Intermediate Hamiltonians for a Coulomb potential with a Gaussian core in two dimensions

In the continuum in two dimensions, H = −½∇² + V(r) in atomic units, with V(r) = −1/r + 2e^(−r²). Bound the lowest level E with |m| = 1 and with |m| = 2, by splitting off a solvable Coulomb Hamiltonian H₀ and projecting the rest on N functions. Errors, in brackets, are relative to the binding energy.

Bounds are rounded outwards (lower ones down, upper ones up), and the Sturmians' κ and Z in the safe direction. Errors come from the printed numbers.

Write H = H₀ + W with W > 0. By Cauchy–Schwarz, W ≥ Σ|i⟩(B⁻¹)ᵢⱼ⟨j| for any N functions, where Bᵢⱼ = ⟨i|1/W|j⟩. Bazley takes H₀'s lowest eigenstates, so the levels are bounded below by those of an N×N matrix, but capped at the first level of H₀ that is left out. Ritz's upper bound uses ⟨i|W|j⟩ in place of B⁻¹. Integrals and eigenvalues are enclosed in interval arithmetic, and errors are measured from the middle of a validated node count's interval. The tables give that matrix's lowest eigenvalue, the cap, and the resulting bounds.

For |m| = 1, −0.1692859 < E < −0.1692858, and the next level is between −0.06734 and −0.06733. The base potential −1.05/r leaves W = 0.05/r + 2e^(−r²). H₀'s levels begin −0.245, −0.0882 and −0.045, and its first two reduced radial functions are r^(3/2) e^(−7r/10) and (1 − 7r/25)r^(3/2) e^(−21r/50). In the first, ⟨1/W⟩ ≈ 47.0080, whose inverse 0.0212730 replaces ⟨W⟩ ≈ 0.145921. For N = 2, with normalized functions, B ≈ [[47.0080, −25.0412], [−25.0412, 169.830]] and B⁻¹ ≈ [[0.0230863, 0.00340405], [0.00340405, 0.00639016]].
N | matrix's lowest | cap | lower | Ritz | lower, next level
1 | −0.2237 | −0.0882 | −0.224 (32%) | −0.099 (42%) | −0.0882 (31%)
2 | −0.2220 | −0.045 | −0.222 (31%) | −0.141 (17%) | −0.0818 (21%)
3 | −0.2214 | −49/1800 | −0.222 (31%) | −0.145 (14%) | −0.0813 (21%)
4 | −0.2212 | −441/24200 | −0.222 (31%) | −0.146 (14%) | −0.0812 (21%)
6 | −0.2209 | −0.0098 | −0.221 (31%) | −0.147 (13%) | −0.0811 (20%)

The deeper base −2.8/r, tuned for N = 6, has the levels −392/225, −0.6272 and −0.32. In its lowest state, ⟨1/W⟩ ≈ 0.4785386, whose inverse 2.08970 replaces ⟨W⟩ ≈ 3.04563. For N = 2, with normalized functions, B ≈ [[0.4785386, −0.2383724], [−0.2383724, 1.770858]] and B⁻¹ ≈ [[2.23988, 0.301507], [0.301507, 0.605283]].
N | matrix's lowest | cap | lower | Ritz | lower, next level
1 | 0.3475 | −0.6272 | −0.628 (271%) | 1.31 (874%) | −0.628 (833%)
2 | −0.16012 | −0.32 | −0.320 (89%) | −0.146 (14%) | −0.320 (375%)
3 | −0.169446 | −392/2025 | −0.194 (15%) | −0.16909 (0.12%) | −0.194 (188%)
4 | −0.169447 | −392/3025 | −0.16945 (0.097%) | −0.16912 (0.098%) | −0.1296 (92%)
6 | −0.169441 | −392/5625 | −0.16945 (0.097%) | −0.16917 (0.068%) | −0.0697 (3.5%)
The cap sets the lower bound on E at N = 1, 2 and 3.

Bound Coulomb states are not complete, but the Sturmians Sₙ, which are r^(3/2) e^(−κr) times Laguerre polynomials orthonormal in the weight 1/r, are. With a base −Z/r, they make H₀ + ½κ² diagonal, with entries κ(n + 1.5) − Z for n = 0, 1, …. Projecting W on Sₙ/r then proves E ≥ −½κ² if that diagonal plus B⁻¹ is positive, and no omitted entry is negative. Any Z ≥ 1 keeps W positive, and Z is taken about as large as the omitted entries allow. The Ritz column uses its own κ, at which −½κ² is its result. For N = 1, κ = 0.5891 and Z = 1.47 give the entries −0.58635 and 0.00275, and B⁻¹ ≈ 0.5865247 lifts the first to 0.00017. For N = 2, κ = 0.5835 and Z = 2.04 give the entries −1.16475, −0.58125 and 0.00225. Then B ≈ [[0.84403724, −0.11227006], [−0.11227006, 0.84322317]], and the sum [[0.0413929, 0.160591], [0.160591, 0.626057]] has determinant 0.00012.
N | κ | Z | lower | Sturmian Ritz | time
1 | 0.5891 | 1.47 | −0.1736 (2.5%) | −0.150 (11%) | 80 ms
2 | 0.5835 | 2.04 | −0.17024 (0.56%) | −0.1664 (1.7%) | 0.3 s
3 | 0.5826 | 2.6 | −0.16972 (0.26%) | −0.16860 (0.41%) | 0.4 s
4 | 0.5823 | 3.2 | −0.16954 (0.15%) | −0.16897 (0.19%) | 0.5 s
6 | 0.58202 | 4.3 | −0.169374 (0.052%) | −0.16900 (0.17%) | 1 s
From below, six Sturmians beat the best result with six bound states.

For |m| = 2, −0.0790293 < E < −0.0790292, and the next level is between −0.040376 and −0.040375. With the base −1.05/r, H₀'s levels begin −0.0882, −0.045 and −49/1800, and its first two reduced radial functions are r^(5/2) e^(−21r/50) and (1 − 3r/25)r^(5/2) e^(−3r/10). In the first, ⟨1/W⟩ ≈ 142.3869, whose inverse 0.00702312 replaces ⟨W⟩ ≈ 0.00997163. For N = 2, with normalized functions, B ≈ [[142.387, −48.5518], [−48.5518, 314.080]] and B⁻¹ ≈ [[0.00741391, 0.00114607], [0.00114607, 0.00336107]].
N | matrix's lowest | cap | lower | Ritz | lower, next level
1 | −0.08118 | −0.045 | −0.0812 (2.7%) | −0.07822 (1.0%) | −0.0450 (11%)
2 | −0.08082 | −49/1800 | −0.0809 (2.4%) | −0.07848 (0.69%) | −0.0417 (3.3%)
3 | −0.08071 | −441/24200 | −0.0808 (2.2%) | −0.07854 (0.62%) | −0.0414 (2.5%)
4 | −0.08065 | −441/33800 | −0.0807 (2.1%) | −0.07856 (0.59%) | −0.04133 (2.4%)
6 | −0.08061 | −441/57800 | −0.0807 (2.1%) | −0.07859 (0.56%) | −0.04127 (2.2%)

The deeper base −3.3/r, tuned for N = 6, has the levels −0.8712, −1089/2450 and −121/450. In its lowest state, ⟨1/W⟩ ≈ 0.953706, whose inverse 1.04854 replaces ⟨W⟩ ≈ 1.35911. For N = 2, with normalized functions, B ≈ [[0.9537065, −0.3515269], [−0.3515269, 2.164187]] and B⁻¹ ≈ [[1.11531, 0.181159], [0.181159, 0.491493]].
N | matrix's lowest | cap | lower | Ritz | lower, next level
1 | 0.1773 | −1089/2450 | −0.445 (463%) | 0.488 (717%) | −0.445 (1000%)
2 | −0.06067 | −121/450 | −0.269 (240%) | −0.0507 (36%) | −0.269 (566%)
3 | −0.078355 | −0.18 | −0.180 (128%) | −0.0776 (1.8%) | −0.180 (346%)
4 | −0.0790605 | −1089/8450 | −0.1289 (63%) | −0.078975 (0.069%) | −0.1289 (219%)
6 | −0.07906301 | −0.0753633 | −0.079064 (0.044%) | −0.078979 (0.064%) | −0.0754 (87%)
The cap sets the lower bound on E at N = 1, 2, 3 and 4.

With Sturmians, the entries are κ(n + 2.5) − Z. For N = 1, κ = 0.39825 and Z = 1.39 give the entries −0.394375 and 0.003875, and B⁻¹ ≈ 0.394392 lifts the first to 0.000017. For N = 2, κ = 0.39788 and Z = 1.79 give the entries −0.7953, −0.39742 and 0.00046. Then B ≈ [[1.2571935, −0.014436537], [−0.014436537, 1.2414373]], and the sum [[0.0002287, 0.009251], [0.009251, 0.4082]] has determinant 7.8×10⁻⁶.
N | κ | Z | lower | Sturmian Ritz | time
1 | 0.39825 | 1.39 | −0.07931 (0.36%) | −0.07879 (0.30%) | 80 ms
2 | 0.39788 | 1.79 | −0.07916 (0.17%) | −0.07885 (0.23%) | 0.3 s
3 | 0.39775 | 2.1 | −0.079103 (0.093%) | −0.07890 (0.16%) | 0.4 s
4 | 0.397658 | 2.5 | −0.079066 (0.047%) | −0.078943 (0.11%) | 0.6 s
6 | 0.397592 | 3.3 | −0.079040 (0.014%) | −0.078995 (0.043%) | 0.8 s
From below, six Sturmians beat the best result with six bound states.